A massless particle in the Pöschl–Teller well in one dimension: local-energy bounds for a nonlocal operator

In the continuum in one dimension (ħ = c = 1), H = |p| + V(r), where |p| = √(−∇²), r = |x| and V = −42 sech²(r). Bound the lowest level E for even parity and odd parity. Gaps are relative to the binding energy.

Bounds are rounded outwards (lower ones down, upper ones up). Gaps come from the printed numbers.

Dividing out x turns the odd sector into the radial problem in D = 3 dimensions, and the even one has D = 1. The kernel of |p| is negative off the diagonal, so Barta's inequality survives: E ≥ inf L, with L = V + (|p|ψ)/ψ, for any positive ψ. Take ψ = z^h Q(z), with z = a²/(a² + r²), h = (D + 1)/2 and a polynomial Q. Since z^h is the Poisson kernel, |p| acts on it by a derivative in a, and further derivatives give |p|z^(h+j) = z^h Tⱼ(z)/a, with T₀ = 2hz − 1 and Tⱼ₊₁ = Tⱼ + [Tⱼ/2 − (1 − z)(hTⱼ + zTⱼ′)]/(h + j). For each number of terms, a is chosen anew and linear programs choose Q, which is rounded to integers, and interval arithmetic proves each infimum. The tables show L at a few radii, the Ritz upper bound from the same functions, and the gap between the two bounds.

For even parity, D = 1, and the recursion starts with T₀ = −1 + 2z, T₁ = −1/2 − 2z + 4z², T₂ = −3/8 − 3z/4 − 3z² + 6z³ and T₃ = −5/16 − z/2 − z² − 4z³ + 8z⁴.
- a = 0.3 and Q = 1 give L = V + (−10 + 20z)/3 ≥ −39.1, tightest at r ≈ 0.18. This ψ has ⟨|p|⟩ = 5/3 and ⟨V⟩ ≈ −39.607.
- a = 0.4 and Q = 1 + 2z give L = V + (−5 − 5z + 20z²)/Q ≥ −38.92, tightest at r ≈ 0.18.
- a = 0.6 and Q = 4 − 18z + 31z² give L = V + (−265 + 830z − 6600z² + 7440z³)/(24Q) ≥ −38.566, tightest at r ≈ 0.14.
- a = 0.5 and Q = 31 − 190z + 720z² − 276z³ give L = V + (−479 + 160z − 10576z² + 21696z³ − 8832z⁴)/(2Q) ≥ −38.5458, tightest at r ≈ 0 and 0.25.
- a = 0.5 and Q = 48 + 67z + 129z² + 4866z³ − 4990z⁴ + 1489z⁵ give L ≥ −38.5388, tightest at r ≈ 0.095 and 0.31.
terms | L(0.025) | L(0.06) | L(0.15) | L(0.3) | L(0.6) | lower | upper | gap | lower bound's time
1 | −38.69 | −38.77 | −39.07 | −38.44 | −31.89 | −39.1 | −37.940 | 3.0% | 10 ms
2 | −38.68 | −38.72 | −38.89 | −38.44 | −32.76 | −38.92 | −38.523 | 1.0% | 0.2 s
3 | −38.557 | −38.560 | −38.565 | −38.505 | −38.523 | −38.566 | −38.5320 | 0.088% | 0.3 s
4 | −38.5450 | −38.5428 | −38.5394 | −38.5410 | −38.4711 | −38.5458 | −38.53658 | 0.024% | 0.3 s
6 | −38.5378 | −38.5384 | −38.5378 | −38.5386 | −38.4913 | −38.5388 | −38.53690 | 0.0049% | 0.4 s
With up to eight terms Ritz reaches −38.53690, which leaves a gap of 0.0049% of the binding energy, itself about 38.5.

For odd parity, D = 3, and the recursion starts with T₀ = −1 + 4z, T₁ = −1/4 − 2z + 6z², T₂ = −1/8 − z/2 − 3z² + 8z³ and T₃ = −5/64 − z/4 − 3z²/4 − 4z³ + 10z⁴.
- a = 0.4 and Q = 1 give L = V + (−5 + 20z)/2 ≥ −34.87, tightest at r ≈ 0.20. This ψ has ⟨|p|⟩ = 15/4 and ⟨V⟩ ≈ −36.822.
- a = 0.3 and Q = 2 − z give L = V + (−35 + 200z − 120z²)/(6Q) ≥ −34.61, tightest at r ≈ 0.26.
- a = 0.6 and Q = 4 − 21z + 35z² give L = V + (−125 + 1620z − 9240z² + 11200z³)/(24Q) ≥ −34.143, tightest at r ≈ 0.26.
- a = 0.5 and Q = 6 − 53z + 195z² − 91z³ give L = V + (−641 + 3536z − 53424z² + 123136z³ − 58240z⁴)/(32Q) ≥ −34.129, tightest at r ≈ 0.32.
- a = 0.8 and Q = 12 + 419z − 4019z² + 14854z³ − 24014z⁴ + 16781z⁵ give L ≥ −34.0893, tightest at r ≈ 0.22 and 0.50.
terms | L(0.05) | L(0.15) | L(0.3) | L(0.6) | L(1.5) | lower | upper | gap | lower bound's time
1 | −34.55 | −34.80 | −34.54 | −29.31 | −9.43 | −34.87 | −33.072 | 5.3% | 10 ms
2 | −34.43 | −34.37 | −34.55 | −29.87 | −9.93 | −34.61 | −33.825 | 2.3% | 0.2 s
3 | −34.015 | −34.090 | −34.131 | −34.053 | −8.72 | −34.143 | −34.0791 | 0.19% | 0.3 s
4 | −34.113 | −34.078 | −34.127 | −33.751 | −16.19 | −34.129 | −34.0862 | 0.13% | 0.3 s
6 | −34.0834 | −34.0877 | −34.0875 | −34.0716 | −24.26 | −34.0893 | −34.08690 | 0.0070% | 0.6 s
With up to eight terms Ritz reaches −34.08691, which leaves a gap of 0.0070% of the binding energy, itself about 34.1.

The step from even parity to odd parity is between 4.4476 and 4.4519.